The transverse-field Ising model on a 14-site fragment of the simple cubic lattice, at Γ = 1

With Pauli matrices on 14 sites, H = C − Γ Σ Xᵢ and C = Σ J ZᵢZⱼ over 17 bonds:
J = 1 on 1–2, 1–3, 2–4, 3–4, 3–5, 3–12, 4–6, 5–6, 7–8, 7–9, 8–10, 9–10, 9–12, 9–13, 10–14, 11–12, 13–14
Bound the lowest energy E₀.

Bounds are rounded outwards (lower ones down, upper ones up), and the values g(b) are rounded down before they are summed. Errors come from the printed bounds.

C is least, −17, in 2 configurations, such as {1,4,5,7,10,12,13} down. So −17 − 14×1 = −31 ≤ E₀ ≤ −17. Give each site half of its bonds' energy, of size at most ½Σ|J|. Xᵢ anticommutes with that, so E₀ ≥ −√(1² + 0.5²) − 8×√(1² + 1²) − 3×√(1² + 1.5²) − 2×√(1² + 2²) ≥ −22.313.

No off-diagonal element is positive, so E₀ ≥ min Hψ/ψ over configurations, for any ψ > 0 (Barta). Take ψ = r^(C/2) with r = 0.668. If flipping site i raises C by 2bᵢ, then Hψ/ψ = Σ g(bᵢ) with g(b) = −b/2 − 0.668ᵇ, which is at least −2.2 at b = 4, −1.799 at 3, −1.447 at 2, −1.168 at 1, −1 at 0, −0.998 at −1, −1.242 at −2, −1.855 at −3, −3.023 at −4. The worst configuration at each value of C:
C | configurations | down spins of the worst | Hψ/ψ
−17 | 2 | {1,4,5,7,10,12,13} | 2g(4) + 3g(3) + 8g(2) + g(1) ≥ −22.541
−15 | 6 | {1,4,5,7,10,11,12,13} | 2g(4) + 2g(3) + 8g(2) + g(1) + g(−1) ≥ −21.74
−13 | 30 | {2,3,6,8,9,11} | 2g(4) + 2g(3) + 6g(2) + 2g(1) + g(0) + g(−2) ≥ −21.258
−11 | 110 | {1,4,5,7,12,13} | g(4) + 2g(3) + 7g(2) + g(1) + 2g(0) + g(−3) ≥ −20.95
−9 | 288 | {1,3,4,5,7,10,12,13} | g(4) + g(3) + 6g(2) + 3g(1) + 2g(0) + g(−4) ≥ −21.208
−7 | 696 | {1,3,4,5,7,10,11,12,13} | g(4) + g(3) + 6g(2) + g(1) + 2g(0) + 2g(−1) + g(−4) ≥ −20.868
−5 | 1458 | {2,3,6,8,11} | g(4) + g(3) + 5g(2) + 2g(1) + g(0) + g(−1) + 2g(−2) + g(−4) ≥ −21.075
−3 | 2434 | {1,4,5,12} | g(4) + 2g(3) + 4g(2) + g(1) + 5g(−2) + g(−3) ≥ −20.819
−1 | 3168 | {2,3,6,11} | g(4) + g(3) + 4g(2) + 2g(1) + 4g(−2) + g(−3) + g(−4) ≥ −21.969
1 | 3168 | {2,3,6} | g(4) + g(3) + 4g(2) + 2g(−1) + 4g(−2) + g(−3) + g(−4) ≥ −21.629
3 | 2434 | {1,4,5} | g(3) + 5g(2) + g(−1) + 4g(−2) + 2g(−3) + g(−4) ≥ −21.733
5 | 1458 | {2,6,8} | 3g(2) + g(1) + 3g(0) + 2g(−1) + 2g(−2) + g(−3) + 2g(−4) ≥ −20.89
7 | 696 | {2,6,11} | 2g(2) + 2g(1) + 2g(0) + g(−1) + 4g(−2) + g(−3) + 2g(−4) ≥ −21.097
9 | 288 | {2,6} | 2g(2) + g(1) + 2g(0) + g(−1) + 4g(−2) + 2g(−3) + 2g(−4) ≥ −21.784
11 | 110 | {2,11} | g(2) + g(1) + g(0) + 2g(−1) + 6g(−2) + g(−3) + 2g(−4) ≥ −20.964
13 | 30 | {2} | g(2) + g(0) + 2g(−1) + 6g(−2) + 2g(−3) + 2g(−4) ≥ −21.651
15 | 6 | {11} | g(1) + g(−1) + 8g(−2) + 2g(−3) + 2g(−4) ≥ −21.858
17 | 2 | {} | g(−1) + 8g(−2) + 3g(−3) + 2g(−4) ≥ −22.545
So Barta's bound is E₀ ≥ −22.545.

The eigenvector certifies −20.25417 ≤ E₀ ≤ −20.25416. It has mean X ≈ 0.47, and weight ≈ 0.41 on the 2 minima of C. Optimized Barta and Rayleigh bounds, with sizes counted after symmetry, and errors from that upper end relative to the 3.25416 that it gains below −17:
  log ψ ∝ C (1 parameter): −22.531 (70%) and −19.503 (23%)
  a weight per bond (6 parameters): −22.113 (57%) and −19.602 (20%)
  + ZᵢZⱼ at distance 2 (14 parameters, 0.3 s): −20.858 (19%) and −20.010 (7.5%)
  + all ZᵢZⱼ (28 parameters, 0.2 s): −20.609 (11%) and −20.170 (2.6%)
  + any function of each bᵢ (32 parameters, 0.5 s): −20.478 (6.9%) and −20.206 (1.5%)
Minimizing ⟨H⟩ subject only to ⟨O†O⟩ ≥ 0 needs no enumeration. It gives −20.692 (13%; 90 moments) with O spanned by 1 and single Paulis, −20.692 (13%; 165 moments) with bond ZZ too and −20.317 (1.9%; 880 moments, 1 s) with all bond strings.

The two simple lower bounds at other fields, each retuned:
Γ | anticommutation ≥ | r | Barta ≥ | E₀ ≤
0.25 | −17.40 | 0.44 | −17.58 | −17.20
3 | −45.62 | 0.8513 | −45.66 | −43.49
10 | −141.15 | 0.9514 | −141.15 | −140.42